Particular solutions in a convex pentagon

The vertices are A(0, 0), B(1, 0), C(6, 1), D(8, 2) and E(1, 2), anticlockwise. Enclose the lowest eigenvalues of the continuum −∇² with hard walls.

Bounds are rounded outwards (lower ones down, upper ones up), and the relative error ε is rounded up.

In polar coordinates about a corner, with θ = 0 on the next side and continuous across the polygon, write [ν] = J_ν(2r) sin νθ. If ν is a multiple of 180°/angle, this vanishes on both adjacent sides. The sum u of the terms below solves −∇²u = 2²u exactly, and is fitted to be small on the walls. Every fit starts from an accurate finite-element estimate of the level.

corner | angle | terms | r, θ at (2, 1.2) | value there
A | 63.43° | −0.1[2.838] | 2.332, 31.0° | −0.039
B | 168.69° | 0.44[1.067] + 0.29[2.134] − 0.49[3.201] + 0.13[4.268] − 0.22[5.335] | 1.562, 38.9° | 0.121
C | 164.74° | −0.04[1.093] + 0.02[2.185] + 0.14[3.278] − 0.26[4.370] + 0.86[5.463] | 4.005, 150.6° | 0.207
D | 26.57° | 0.24[6.776] | 6.053, 7.6° | −0.041
E | 116.57° | 1.4[1.544] − 0.65[3.088] + 0.53[4.633] | 1.281, 77.9° | 0.749

side | u at its midpoint, corner by corner | proved bound on its size along the side
AB | −0.021 + 0.039 − 0.011 = 0.007 | 0.035
BC | 0.009 + 0.051 − 0.083 = −0.023 | 0.038
CD | 0.0120 − 0.0119 + 0.0049 = 0.0050 | 0.016
DE | −0.007 + 0.067 − 0.042 = 0.018 | 0.030
EA | 0.1818 − 0.2019 + 0.0203 = 0.0002 | 0.035

On the disc of radius 0.8 about (2, 1.2), the angular mean of u is 0.997 J₀(2r), whose square integrates to 0.997²π×0.8²(J₀² + J₁²), with J₀ = 0.455 and J₁ = 0.570 at the rim. So ‖u‖ ≥ 1.03. Then ε = (wall maximum)√area/‖u‖ ≤ 0.038√9.5/1.03 ≤ 0.12, and Moler–Payne puts a level between 2²/(1 ± ε), in [3.57, 4.55]. It is λ₁, since finite elements prove λ₂ ≥ 5.78. Longer sums, with the wavenumber refitted, give:

terms | relative error ε | lower | upper | time
16 | 0.13 | 3.52 | 4.59 | 0.3 s
24 | 0.0033 | 4.012 | 4.040 | 0.5 s
32 | 0.00084 | 4.0227 | 4.0296 | 0.6 s
40 | 7.8×10⁻⁵ | 4.02584 | 4.02647 | 0.7 s
48 | 9.9×10⁻⁶ | 4.026114 | 4.026195 | 0.8 s

With one corner left out and all 32 terms placed at the others, ε is 0.030 without E (ν = 1.544), 0.018 without B (ν = 1.067), 0.0011 without D (ν = 6.776), 0.00093 without A (ν = 2.838) and 0.00093 without C (ν = 1.093).

Higher levels are enclosed in the same way, and numbered by finite-element bounds on their neighbours.

level | the one before ≤ | the next ≥ | ε, 48 terms | enclosure
2 | 4.03 | 7.64 | 3.9×10⁻⁵ | 5.83714 to 5.83761
3 | 5.84 | 9.64 | 0.00027 | 7.7306 to 7.7349
4 | 7.74 | 11.7 | 0.0026 | 9.763 to 9.815